Choosing moments to bound the energy of a ring of 6 sites in the Hubbard model

The six sites have one orbital each, and the six bonds are 1–2–3–4–5–6 and 1–6. The Hamiltonian is H = −t Σ hᵢⱼ + U Σ nᵢ↑nᵢ↓, where hᵢⱼ = Σσ (c†ᵢσ cⱼσ + h.c.) hops along a bond. Here t = 1 and U = 4, so energies are in units of t.

E₀ is the lowest energy of this finite lattice model with six electrons. Which of 11 families of constraints raise a lower bound on it most cheaply?

Bounds are rounded outwards (lower ones down, upper ones up, after a tiny safety margin that can shift even round values), and in the table of candidates, shares between 1.5% and 2% are rounded down. Unless stated otherwise, gaps and percentages come from the printed numbers.

The one-electron levels are ±2 and ±1 (twice), so six free electrons close a shell below a gap of 2.000, at a total of −8.00. With the interaction, the best determinant found, which breaks spin symmetry with |n↑ − n↓| up to 0.76, gives E₀ ≤ −2.8363, and a Lanczos vector of spin 0 over 400 determinants gives E₀ ≤ −3.6687. Their difference, 0.8324, serves as the correlation energy.

A ground state makes the matrix ⟨A†B⟩ positive semidefinite for A, B in any list of operators, and has ⟨A†(Σnᵢ − 6)⟩ = 0, so the least ⟨H⟩ under these conditions is a lower bound. The first list has 1, cᵢσ, nᵢ, nᵢ↑nᵢ↓, cᵢ↑cᵢ↓, the spins Sᵢ and their adjoints. Averaging over spin rotations, particle–hole conjugation and the 12 permutations of the sites that preserve H leaves 15 unknown moments, and the bound is −8.0001, which up to rounding is no better than dropping the interaction. No state has the optimal moments found. They make site 1 empty, single and double with probabilities p₀ = 0.000, p₁ = 1.000 and p₂ = 0.000, for which Cauchy–Schwarz limits √(⟨h₁₂⟩² + ⟨h₁₆⟩²) to √(8p₁)(√p₀ + √p₂) = 0.00, yet they have √(1.333² + 1.333²) = 1.89.

At site 1 the equations of motion are
  [c₁↑, H] = −c₂↑ − c₆↑ + 4n₁↓c₁↑,
  [n₁↓c₁↑, H] = 4n₁↓c₁↑ − (n₁↓c₂↑ − S⁻₁c₂↓ + c†₂↓c₁↑c₁↓) − (n₁↓c₆↑ − S⁻₁c₆↓ + c†₆↓c₁↑c₁↓).
They suggest some of these 11 candidates, each taken together with adjoints, spin-rotated images and i ↔ j:
- Hubbard operators: nᵢ↓cᵢ↑ on the 6 sites
- spin-flip hops: c†ᵢ↑cⱼ↓ on the 6 bonds
- triplet pairs: cᵢ↑cⱼ↑ on the 6 bonds
- spin-dressed electrons: Sᶻᵢcⱼ↑ + S⁻ᵢcⱼ↓ on the 6 bonds
- charge-dressed electrons: nᵢcⱼ↑ on the 6 bonds
- exchange operators: Sᵢ·Sⱼ on the 6 bonds
- spin twists: Sᵢ×Sⱼ on the 6 bonds
- distant spin dressings: Sᶻᵢcₖ↑ + S⁻ᵢcₖ↓ on the 6 pairs i, k two bonds apart
- distant pair dressings: c†ₖ↓cᵢ↑cᵢ↓ on the 6 pairs i, k two bonds apart
- two-site density matrices: ρ ⪰ 0 on the 6 bonds
- four-site density matrices: ρ ⪰ 0 on the 6 connected sets of four

Each round tries every candidate left. The table gives the share of the remaining gap that it closes, and in brackets the moments that it adds. Of those that close at least 2% and a third of the round's largest share, the best per added moment is kept. A row ends when its family is kept. We stop after six rounds. Figures for sets whose bounds aren't printed use unrounded values.

candidate | round 1 | round 2 | round 3 | round 4 | round 5 | round 6
Hubbard operators | 89% (3) | 84% (2)
spin-flip hops | 0% (6) | 28% (6) | 0% (6) | 11% (6) | 0% (6) | 0% (2)
triplet pairs | 0% (3) | 0% (3) | 0% (3) | 0% (3) | 0% (3) | 0% (1)
spin-dressed electrons | 0% (7) | 43% (6) | 53% (8)
charge-dressed electrons | 64% (7) | 44% (6) | 25% (8) | 4% (11) | 4% (13) | 27% (4)
exchange operators | 0% (5) | 0% (5) | 0% (5) | 0% (5) | 0% (5) | 0% (1)
spin twists | 0% (3) | 26% (3) | 0% (3) | 14% (3) | 0% (3) | 0% (1)
distant spin dressings | 0% (7) | 22% (7) | 16% (9) | 39% (13)
distant pair dressings | 0% (8) | 13% (8) | 1.9% (10) | 5% (14) | 4% (20) | 2% (8)
two-site density matrices | 35% (1)
four-site density matrices | 99% (247) | 99% (246) | 93% (244) | 92% (237) | 88% (229)

round | added | moments | largest block | seconds for the kept set | E₀ ≥ | gap/correlation energy
1 | two-site density matrices | 16 | 3 | 0.04 | −6.4722 | 337%
2 | Hubbard operators | 18 | 4 | 0.04 | −4.1290 | 55%
3 | spin-dressed electrons | 26 | 7 | 0.05 | −3.8844 | 26%
4 | distant spin dressings | 39 | 10 | 0.06 | −3.7996 | 16%
5 | four-site density matrices | 268 | 20 | 0.3 | −3.6845 | 1.9%
6 | charge-dressed electrons | 272 | 20 | 0.5 | −3.6803 | 1.4%

The spin-dressed electrons work together with the two-site density matrices: they raise the bound by under 0.001 in round 1, but by 1.208 in round 2. Once the Hubbard operators are in, the gain from four-site density matrices falls from 2.767 to 0.427. Leaving one family out of the final set multiplies its gap by 1.00 (two-site density matrices), 3.2 (Hubbard operators), 2.2 (spin-dressed electrons), 1.05 (distant spin dressings), 11 (four-site density matrices) and 1.36 (charge-dressed electrons).

Here are some uncertified moments of the optima found, beside the symmetry-averaged trial state's. Some spin correlations are left out.

moment | round 1 | round 2 | round 6 | trial state
⟨n₁↑n₁↓⟩ | 0.064 | 0.095 | 0.111 | 0.111
⟨h₁₂⟩ | 1.333 | 1.068 | 1.056 | 1.056
⟨S₁·S₂⟩ | – | – | −0.325 | −0.327

With the multipliers checked in interval arithmetic, the families kept give −3.6803 ≤ E₀ ≤ −3.6687. For other values of U, here is the bracket with the first list and Hubbard operators, and the share of it that one more family closes.

U | −8 | −2 | 1 | 2 | 8 | 16
E₀ ≤ | −26.048 | −11.409 | −6.601 | −5.409 | −2.048 | −1.060
E₀ ≥ | −26.602 | −11.596 | −6.655 | −5.596 | −2.602 | −1.437
spin-flip hops | 0% | 0% | 0% | 0% | 0% | 0%
triplet pairs | 0% | 0% | 0% | 0% | 0% | 0%
spin-dressed electrons | 12% | 33% | 57% | 58% | 52% | 56%
charge-dressed electrons | 20% | 30% | 33% | 30% | 20% | 16%
exchange operators | 0% | 0% | 0% | 0% | 0% | 0%
spin twists | 0% | 0% | 0% | 0% | 0% | 0%
distant spin dressings | 2% | 11% | 16% | 16% | 14% | 9%
distant pair dressings | 5% | 7% | 5% | 4% | 1% | 0.1%
two-site density matrices | 0% | 0% | 0% | 0% | 0% | 0%
four-site density matrices | 96% | 94% | 96% | 94% | 96% | 99%